The best shape of cluster for the Kondo lattice model on the cubic lattice of columnar dimers at n = 1

Spin-½ electrons move on an infinite three-dimensional lattice with sites A and B in each cell. Each site i also has a localized spin ½, labelled i′. Each cell's bonds, with the far end's cell offset in brackets, are of three types:
  α (dimers): A–B, with t = 1
  β (between dimers): B–A(1,0,0), with t = 0.3
  γ (between dimers): A–A(0,1,0), B–B(0,1,0), A–A(0,0,1), B–B(0,0,1), with t = 0.3
Each site has six bonds.

  H = −Σ_bonds t T_ij + Σ_sites J_K S_i·S_i′,

with T_ij = Σ_σ (c†_iσ c_jσ + h.c.) and S_i the spin at i. Here J_K = 2. There is n = 1 electron per site, and e is the ground-state energy per site.

Which of these clusters of four sites gives the highest lower bound on e? Sites are named by position, so B100 is site B of cell (1,0,0).
  (a) A000 B000 A001 A100
  (b) A010 B010 A100 A110
  (c) A000 B000 B001 A101
  (d) A000 B000 B001 A100

Bounds are rounded outwards (lower ones down, upper ones up). Gaps come from the printed numbers.

Averaging a ground state over the lattice's symmetries keeps its energy and gives equivalent terms equal means. All sites are equivalent. So if a cluster operator h has the same total coefficient, for each type of term, as one cell of H, then 2e = ⟨h⟩, which is at least the lowest level λ of h over all sectors of particle number and Sᶻ. Particle–hole symmetry makes a chemical potential unnecessary. A cluster's means refer to the lowest state of h, or to a mixture if there are several. A cell has one α bond, one β bond and four γ bonds, so with the sites numbered as listed, equal weights are:
cluster | bonds | shape | weight of a bond (α, β, γ) | of a site
(a) | α 12, β 24, γ 13 | path | 1, 1, 4 | 1/2
(b) | α 12, β 24, γ 34 | path | 1, 1, 4 | 1/2
(c) | α 12, β 34, γ 23 | path | 1, 1, 4 | 1/2
(d) | α 12, β 24, γ 23 | star | 1, 1, 4 | 1/2

Upper bounds come from trial states. Uncorrelated sites, filled at random so as to minimize just the on-site terms, have energy −1.5. A Fermi sea among frozen local spins (hardly any net spin) gives e ≤ −1.1982. Separate rods holding 13/24 of the bonds, in matrix-product states of bond dimension 120, give e ≤ −1.7146. A gap is the distance from a lower bound to −1.7146, relative to the energy −1.5 + 1.7146 = 0.2146 gained over the uncorrelated sites.

N lists the particle numbers in one optimal mixture, with uncertified probabilities.
cluster | equal weights | optimized weights | gap | N | seconds
(a) | −2.3569 | −2.1376 | 197% | 4 | 0.3
(b) | −2.4919 | −2.4852 | 359% | 4 | 0.2
(c) | −2.3542 | −2.1081 | 183% | 4 | 0.2
(d) | −2.3489 | −2.0044 | 135% | 4 | 0.4

Cluster (d) is best either way. Reweighting helps (d) most, by 0.3445.

The weights of (b) round to
  h = −T_12 − 0.3 T_24 − 1.2 T_34 + 1.82 S_2·S_2′ + 0.08 S_3·S_3′ + 2.1 S_4·S_4′.
With 0, 1, 2, … electrons the lowest levels are about 0.00, −2.28, −4.14, −4.62, −4.970, −4.62, −4.14, −2.28, 0.00. The proved minimum gives e ≥ −4.9704/2 = −2.4852.

The weights of (c) round to
  h = −T_12 − 0.3 T_34 − 1.2 T_23 + 0.17 S_1·S_1′ + 2.88 S_2·S_2′ + 0.95 S_3·S_3′.
The levels are about 0.00, −2.99, −3.94, −4.170, −4.216, −4.170, −3.94, −2.99, 0.00. The proved minimum gives e ≥ −4.2162/2 = −2.1081.

For (d), h is the sum over rows of the coefficient times the average of the operators.
operators | equal share | mean at equal shares (uncertified) | optimized coefficient, rounded
S_i·S_i′, total 4:
  S_1·S_1′ | 1/4 | −0.53 | 0.01
  S_2·S_2′ | 1/4 | −0.22 | 3.89
  S_3·S_3′ | 1/4 | −0.38 | 0.1
  S_4·S_4′ | 1/4 | −0.74 | 0
The terms that leave no choice add −T_12 − 0.3 T_24 − 1.2 T_23.
The levels are about 0.00, −3.62, −3.991, −4.009, −4.009, −4.009, −3.991, −3.62, 0.00. The proved minimum gives e ≥ −4.0088/2 = −2.0044. Equal weights let ⟨S_2·S_2′⟩ exceed ⟨S_4·S_4′⟩ by 0.52, and the optimum brings both to about −0.46.

The gap 0.2898 of (d) splits among the terms of H by the difference of their uncertified means:
term | coefficient per site | mean in the bound | in the best trial state | part of the gap
T_ij on α bonds | −0.5 | 0.861 | 0.778 | 0.042
T_ij on β bonds | −0.15 | 0.257 | 0.046 | 0.032
T_ij on γ bonds | −0.6 | 1.011 | 0.084 | 0.556
S_i·S_i′ | 2 | −0.464 | −0.634 | −0.340

Two shapes can share H, each adding its own λ. Pairing (d) with (a), (b) or (c) gains nothing at this precision.

Result: −2.0044 ≤ e ≤ −1.7146, a gap of 135%. The lower bound comes from cluster (d), as worked above.

With J_K tripled, the optimized bounds become (a) −4.6860, (b) −4.7925, (c) −4.6783 and (d) −4.6443, so the lead is unchanged.